Ground-state phase diagram of the Ising model on the centred rectangular lattice

The infinite centred rectangular lattice consists of the integer points (x, y) with x + y even, with metric R² = x² + 2y². Each site has a spin σ = ±1, and H = Σ J σᵢσⱼ, counting each pair once, with couplings labelled by symmetry class.

class | R² | example | pairs per site
1 | 3 | (0,0) to (1,1) | 2
4 | 11 | (0,0) to (3,1) | 2
5 | 12 | (0,0) to (2,2) | 2
6 | 16 | (0,0) to (4,0) | 1

Bound the ground-state energy per site, E₀, for all real J₁, J₄, J₅ and J₆.

With spatial averages C = ⟨σᵢσⱼ⟩, the energy per site is E = 2J₁C₁ + 2J₄C₄ + 2J₅C₅ + J₆C₆. An inequality that holds in every state of a small cluster can be averaged over all the cluster's symmetry images. That makes it a linear constraint on these moments in any configuration, periodic or not. Below, a, b, c, … are the values on a cluster's sites, in order, and brackets give the classes of their pairs.

On the straight row a (0,0), b (1,1), c (2,2) [ab, bc in class 1; ac in 5], ⟨(a−b+c)²⟩ = 3 − 4C₁ + 2C₅ ≥ 1, as the sum is odd, so L₁ = 1 − 2C₁ + C₅ ≥ 0.
On the triangle a (0,0), b (4,0), c (1,1) [ac in 1; bc in 4; ab in 6], (a+b−c)² ≥ 1 gives L₂ = 1 − C₁ − C₄ + C₆ ≥ 0.
On (1,−1), (0,0), (3,1) [ab in 1; bc in 4; ac in 5], (a−b+c)² ≥ 1 gives L₃ = 1 − C₁ − C₄ + C₅ ≥ 0.
On the sites of L₃, (b+c−a)² ≥ 1 gives L₄ = 1 − C₁ + C₄ − C₅ ≥ 0.
On the sites of L₂, (b+c−a)² ≥ 1 gives L₅ = 1 − C₁ + C₄ − C₆ ≥ 0.
On (−2,0), (2,0), (0,2) [ac, bc in 5; ab in 6], (a+b−c)² ≥ 1 gives L₆ = 1 − 2C₅ + C₆ ≥ 0.
On the sites of L₆, (a+b+c)² ≥ 1 gives L₇ = 1 + 2C₅ + C₆ ≥ 0.
On the sites of L₃, (a+b−c)² ≥ 1 gives L₈ = 1 + C₁ − C₄ − C₅ ≥ 0.
On the sites of L₂, (a−b+c)² ≥ 1 gives L₉ = 1 + C₁ − C₄ − C₆ ≥ 0.
On the sites of L₂, (a+b+c)² ≥ 1 gives L₁₀ = 1 + C₁ + C₄ + C₆ ≥ 0.
On the sites of L₃, (a+b+c)² ≥ 1 gives L₁₁ = 1 + C₁ + C₄ + C₅ ≥ 0.
On the sites of L₁, (a+b+c)² ≥ 1 gives L₁₂ = 1 + 2C₁ + C₅ ≥ 0.
On a (−2,0), b (2,0), c (−1,1), d (1,1), e (3,1), f (0,2), g (4,2), add these lines, whose means follow the arrows:
  −(ac + bd + be + cf + df + eg) → −6C₁
  −(ad + bc + dg + ef) → −4C₄
  af + bf + bg → 3C₅
  ab + ce + fg → 3C₆
Over 2⁷ states the least sum is −4, so L₁₃ = 4 − 6C₁ − 4C₄ + 3C₅ + 3C₆ ≥ 0.
On the sites of L₁₃, add:
  ac + bd + be + cf + df + eg → 6C₁
  ad + bc + dg + ef → 4C₄
  af + bf + bg → 3C₅
  ab + ce + fg → 3C₆
Over 2⁷ states the least sum is −4, so L₁₄ = 4 + 6C₁ + 4C₄ + 3C₅ + 3C₆ ≥ 0.

These enclose a polytope with 9 vertices. As E is linear, its least value at a vertex bounds E₀ from below.

vertex | k with Lₖ = 0 | C₁ | C₄ | C₅ | C₆ | E
I | 1, 2, 3, 4, 5, 6, 8, 9, 13 | 1 | 1 | 1 | 1 | 2J₁ + 2J₄ + 2J₅ + J₆
II | 4, 5, 6, 8, 9, 10, 11, 12, 14 | −1 | −1 | 1 | 1 | 2J₅ + J₆ − 2J₁ − 2J₄
III | 2, 3, 7, 8, 9, 12, 13 | −1/3 | 1 | −1/3 | −1/3 | (6J₄ − 2J₁ − 2J₅ − J₆)/3
IV | 1, 2, 4, 6, 7, 10, 13 | 1/2 | −1/2 | 0 | −1 | J₁ − J₄ − J₆
V | 1, 3, 5, 7, 9, 11, 12 | 0 | 0 | −1 | 1 | J₆ − 2J₅
VI | 2, 6, 7, 8, 10, 12, 14 | −1/2 | 1/2 | 0 | −1 | J₄ − J₁ − J₆
VII | 1, 4, 5, 7, 10, 11, 14 | 1/3 | −1 | −1/3 | −1/3 | (2J₁ − 6J₄ − 2J₅ − J₆)/3
VIII | 1, 3, 7, 13 | 1/4 | 1/4 | −1/2 | 0 | (J₁ + J₄ − 2J₅)/2
IX | 7, 11, 12, 14 | −1/4 | −1/4 | −1/2 | 0 | (−J₁ − J₄ − 2J₅)/2

Periodic structures realize these:
I: σ = +1 everywhere.
II: σ = −1 only where x ≡ 0 mod 2 (2-site cell).
III: σ = −1 only where x ≡ 0 mod 3 (3-site cell).
IV: σ = −1 only where x − y ≡ 0, 2 mod 8 (4-site cell).
V: σ = −1 only where y ≡ 0, 1 mod 4 (4-site cell).
VI: σ = −1 only where 3x − y ≡ 0, 2 mod 8 (4-site cell).
VII: σ = −1 only where x ≡ 0, 1, 2 mod 6 (6-site cell).
VIII: σ = −1 only where x + 3y ≡ 0, 2, 4, 6 mod 16 (8-site cell).
IX: σ = −1 only where 3x − y ≡ 0, 2, 6, 12 mod 16 (8-site cell).

As all 9 are realized, the bound is always exact. A realized vertex is a ground state wherever no adjacent vertex (in brackets) is lower, for example:
VII: J₁ + 3J₄ + 2J₅ + J₆ ≥ 0 (I), 2J₅ + J₆ ≥ 2J₁ (II), J₁ + 3J₄ + 2J₅ ≥ 2J₆ (IV), 3J₄ + 2J₆ ≥ J₁ + 2J₅ (V), 9J₄ + 2J₅ ≥ 5J₁ + 2J₆ (VI), 9J₄ + 2J₆ ≥ 7J₁ + 2J₅ (IX).
VIII: 3J₁ + 3J₄ + 6J₅ + 2J₆ ≥ 0 (I), 9J₄ + 2J₅ ≥ 7J₁ + 2J₆ (III), J₁ + 2J₅ ≥ 3J₄ + 2J₆ (IV), 2J₆ ≥ J₁ + J₄ + 2J₅ (V).
IX: 6J₅ + 2J₆ ≥ 3J₁ + 3J₄ (II), J₁ + J₄ + 2J₆ ≥ 2J₅ (V), 3J₄ + 2J₅ ≥ J₁ + 2J₆ (VI), 7J₁ + 2J₅ ≥ 9J₄ + 2J₆ (VII).

The last table starts from the box in which each moment has its own range, and admits the Lₖ by cluster size. It counts the region's vertices and those that a structure realizes. The searches whose results were kept took 0.4 s.

inequalities | vertices | realized | relative volume
none | 16 | 2 | 11.1
up to 3 sites | 9 | 7 | 1.03
up to 7 sites | 9 | 9 | 1.00